Delsarte–Yudin bounds for 36 axes on ℝP³ with the flat-topped repulsion exp(−(r/0.8)⁴)

N = 36 undirected axes in ℝ⁴ act as classical particles. Two at an angle θ have the distance r = sin θ. (As unit quaternions they are orientations of a rigid body, and θ is half the rotation angle.) The energy E sums exp(−(r/0.8)⁴) over all 630 pairs, and E₀ is its minimum. Particles may coincide.

Bounds are rounded outwards (lower ones down, upper ones up). Gaps and the slack on the trial come from the printed bounds, and shares of the slack are rounded so that they add up.

Write exp(−(r/0.8)⁴) as f(t), with t = cos²θ. The zonal polynomials of ℝP³ are P₁ = (4t − 1)/3, P₂ = (16t² − 12t + 1)/5, P₃ = (64t³ − 80t² + 24t − 1)/7, P₄ = (256t⁴ − 448t³ + 240t² − 40t + 1)/9, P₅ = (1024t⁵ − 2304t⁴ + 1792t³ − 560t² + 60t − 1)/11, … By the addition theorem, each structure factor S_k = 1 + (1/18) Σ_pairs P_k(t) is a sum of squares. For h = Σ c_k P_k,
E = 648 c₀ − 18 h(1) + Σ_pairs (f − h) + 18 Σ_(k≥1) c_k S_k,
so E₀ ≥ 648 c₀ − 18 h(1) if h ≤ f and c₁, c₂, … ≥ 0. Numerically f = 0.299 + 0.757 P₁ + 0.123 P₂ − 0.146 P₃ − 0.0441 P₄ + 0.00769 P₅ + 0.00412 P₆ + … The negative P₃ term rules out h = f.

Linear programs find h, and interval arithmetic proves h ≤ f. The dual optimum (uncertified) gives a particle w partners at each contact point t, and its first negative S_k shows the least degree worth trying next.
degree | t (w) with w ≥ 0.01 | f(t) | lower bound | next S_k ≤ −0.002 (k ≤ 20) | seconds
1 | 0.229 (35) | 0.234 | 147.35 | S₂ = −5.3 | 0.03
2 | 0.167 (32.4), 1 (2.6) | 0.184, 1 | 153.83 | – | 0.02

The best of 300 descents puts the particles on 10 sites, to within r = 0.02: 6 sites holding 4 and 4 sites holding 3. Pairs of sites lie at t = 0.055 (×3), 1/9 (×6), 0.146 (×12), 0.206 (×24). Its S_k start 0.0016, 0.37, 8.1, 1.1, 3.8, 5.1. Its verified energy gives 153.83 ≤ E₀ ≤ 155.44. Random positions average 188.44, so the correlation energy (the amount that the upper bound saves) is 33.00. Relative to the correlation energy, the gap is 25% at degree 1 and 4.9% at 2.

A short certificate is exactly
h = 0.265 + 0.647 P₁ + 0.087 P₂,
with h ≤ f proved on 8 subintervals. It has h(1) = 0.999 against f(1) = 1, so E₀ ≥ 153.73. Its slack on the trial is 1.71. From unrounded values, the S_k supply 35.8% of that, including S₂ (34.7%). The table shares out the rest, assigning the trial's pairs to the nearest local minimum of f − h.
t | P₁, P₂ | f | h | pairs | share of slack
0.167 | −0.111, −0.112 | 0.1838 | 0.1837 | 582 | 61.4%
1 | 1, 1 | 1.0000 | 0.9990 | 48 | 2.8%

The same h gives E₀ ≥ 0.1325N² − 0.4995N for every N.
N | lower | trial's sites × occupancy | upper
34 | 136.18 | 4×4 + 6×3 | 137.80
35 | 144.83 | 5×4 + 5×3 | 146.57
36 | 153.73 | 6×4 + 4×3 | 155.44
37 | 162.91 | 7×4 + 3×3 | 164.74
38 | 172.34 | 8×4 + 2×3 | 174.18

Must particles come close? If all pairs have r ≥ r₀, h ≤ f is only needed there, and degree 20 gives E ≥ 153.97 for r₀ = 0.05, E ≥ 154.53 for r₀ = 0.1 and E ≥ 157.25 for r₀ = 0.2. The last exceeds the upper bound, so every ground state has a pair with r < 0.2.